24 free fermions in an undecomino

· · · A · ·
B C · D · ·
E F G H I J
K · · · · ·

A to K are unit squares. Spinless fermions fill the lowest 24 levels λₙ of the continuum −∇² in their union, which has hard walls. Bound each level and the total energy. Which level is sin πx sin πy?

Bounds are rounded outwards (lower ones down, upper ones up). Gaps and percentages come from the printed bounds.

With area 11, the Li–Yau bound on the sum is 2π×24²/11 ≥ 329.0. Cutting the region into rectangles, and freeing each side that isn't entirely wall, lowers every level. A rectangle's levels are π² times the sum of (half-waves/length)² along x and y:

piece | size | hard on | levels/π²
AD | 1×2 | left, right, top | 1 + (1/4)² = 17/16; 1 + (3/4)² = 25/16; 1 + (5/4)² = 41/16; too high: 1 + (7/4)² = 65/16
BCEF | 2×2 | left, top | (1/4)² + (1/4)² = 1/8; (1/4)² + (3/4)² = 5/8; (3/4)² + (1/4)² = 5/8; (3/4)² + (3/4)² = 9/8; (1/4)² + (5/4)² = 13/8; (5/4)² + (1/4)² = 13/8; (3/4)² + (5/4)² = 17/8; (5/4)² + (3/4)² = 17/8; (1/4)² + (7/4)² = 25/8; (5/4)² + (5/4)² = 25/8; (7/4)² + (1/4)² = 25/8; too high: (3/4)² + (7/4)² = 29/8
G | 1×1 | bottom, top | 0 + 1 = 1; 1 + 1 = 2; too high: 0 + 2² = 4
H | 1×1 | bottom | 0 + (1/2)² = 1/4; 1 + (1/2)² = 5/4; 0 + (3/2)² = 9/4; 1 + (3/2)² = 13/4; too high: 2² + (1/2)² = 17/4
IJ | 2×1 | right, bottom, top | (1/4)² + 1 = 17/16; (3/4)² + 1 = 25/16; (5/4)² + 1 = 41/16; too high: (1/4)² + 2² = 65/16
K | 1×1 | left, right, bottom | 1 + (1/2)² = 5/4; 1 + (3/2)² = 13/4; too high: 2² + (1/2)² = 17/4

Hard partitions raise every level:

piece | size | levels/π²
AD | 1×2 | 1 + (1/2)² = 5/4; 1 + 1 = 2; 1 + (3/2)² = 13/4; 2² + (1/2)² = 17/4; too high: 1 + 2² = 5
BCEF | 2×2 | (1/2)² + (1/2)² = 1/2; (1/2)² + 1 = 5/4; 1 + (1/2)² = 5/4; 1 + 1 = 2; (1/2)² + (3/2)² = 5/2; (3/2)² + (1/2)² = 5/2; 1 + (3/2)² = 13/4; (3/2)² + 1 = 13/4; (1/2)² + 2² = 17/4; 2² + (1/2)² = 17/4; too high: (3/2)² + (3/2)² = 9/2
GHIJ | 4×1 | (1/4)² + 1 = 17/16; (1/2)² + 1 = 5/4; (3/4)² + 1 = 25/16; 1 + 1 = 2; (5/4)² + 1 = 41/16; (3/2)² + 1 = 13/4; (1/4)² + 2² = 65/16; (7/4)² + 1 = 65/16; (1/2)² + 2² = 17/4; too high: (3/4)² + 2² = 73/16
K | 1×1 | 1 + 1 = 2; too high: 1 + 2² = 5

Crouzeix–Raviart levels μₙ on triangles of diameter at most h give 1/λₙ ≤ 1/μₙ + (0.1893h)² (Liu). This proves λ₂₈ ≥ 43.6, which lets the Lehmann–Goerisch method turn 27 piecewise polynomial Ritz functions into lower bounds. Level by level, there are four lower bounds and two upper ones:

n | ≥ cut | ≥ enclosing 6×4 box | ≥ Liu | ≥ Lehmann | ≤ Ritz | ≤ partitioned
1 | 1.23 | 0.89 | 4.46 | 4.4892 | 4.4893 | 4.94
2 | 2.46 | 1.71 | 7.85 | 7.9432 | 7.9433 | 10.49
3 | 6.16 | 2.74 | 9.95 | 10.0426 | 10.0427 | 12.34
4 | 6.16 | 3.08 | 10.43 | 10.5064 | 10.5066 | 12.34
5 | 9.86 | 3.56 | 11.52 | 11.5852 | 11.5853 | 12.34
6 | 10.48 | 4.93 | 12.22 | 12.2933 | 12.2934 | 12.34
7 | 10.48 | 5.00 | 13.92 | 14.0070 | 14.0071 | 15.43
8 | 11.10 | 5.82 | 14.89 | 14.9847 | 14.9848 | 19.74
9 | 12.33 | 6.64 | 16.51 | 16.6282 | 16.6283 | 19.74
10 | 12.33 | 6.85 | 17.58 | 17.7131 | 17.7132 | 19.74
11 | 15.42 | 7.47 | 19.60 | 19.7392 | 19.7393 | 19.74
12 | 15.42 | 8.01 | 21.39 | 21.5905 | 21.5907 | 24.68
13 | 16.03 | 9.32 | 23.11 | 23.3973 | 23.3975 | 24.68
14 | 16.03 | 9.93 | 24.10 | 24.3767 | 24.3769 | 25.30
15 | 19.73 | 10.14 | 25.34 | 25.6170 | 25.6172 | 32.08
16 | 20.97 | 10.48 | 28.18 | 28.4999 | 28.5003 | 32.08
17 | 20.97 | 10.96 | 28.50 | 28.8284 | 28.8288 | 32.08
18 | 22.20 | 12.33 | 31.14 | 31.5467 | 31.5475 | 32.08
19 | 25.29 | 12.33 | 34.41 | 34.9957 | 34.9973 | 40.10
20 | 25.29 | 12.40 | 34.62 | 35.1677 | 35.1695 | 40.10
21 | 30.84 | 14.05 | 34.73 | 35.2982 | 35.2999 | 41.95
22 | 30.84 | 14.25 | 38.31 | 39.0988 | 39.1040 | 41.95
23 | 30.84 | 15.42 | 38.85 | 39.6604 | 39.6658 | 41.95
24 | 32.07 | 15.69 | 40.36 | 41.1280 | 41.1408 | 41.95

Below, bracketing sums the cut and partitioned columns, and the finer Liu row and the last row sum theirs. The other rows are separate runs. Rows with a polynomial degree use Lehmann–Goerisch and Ritz, on meshes that are plain or graded towards the re-entrant corners. Liu's totals are compared with the last upper bound.

method | size | total ≥ | total ≤ | gap/upper | time
bracketing | 6 and 4 pieces | 404 | 611 | 34% | –
Liu, h = 0.35 | 484 edges | 460.1 | – | 16% | 0.1 s
Liu, h = 0.088 | 8272 edges | 541.9 | – | 1.3% | 1.9 s
degree 2 | 133 functions | no bound, as Ritz value 27 is 47.57 | 583.1 | – | 20 ms
degree 3 | 331 functions | 501 | 553 | 9.4% | 60 ms
degree 3, graded | 739 functions | 514 | 552 | 6.9% | 0.1 s
degree 5, graded | 3311 functions | 549.137 | 549.170 | 0.0060% | 0.5 s

The function sin πx sin πy vanishes on every grid line, so 2π² = 19.739… is an exact level. Only the enclosure of λ₁₁ contains it, so it is that level, and simple. It has 11 nodal domains, which is all that Courant's theorem allows.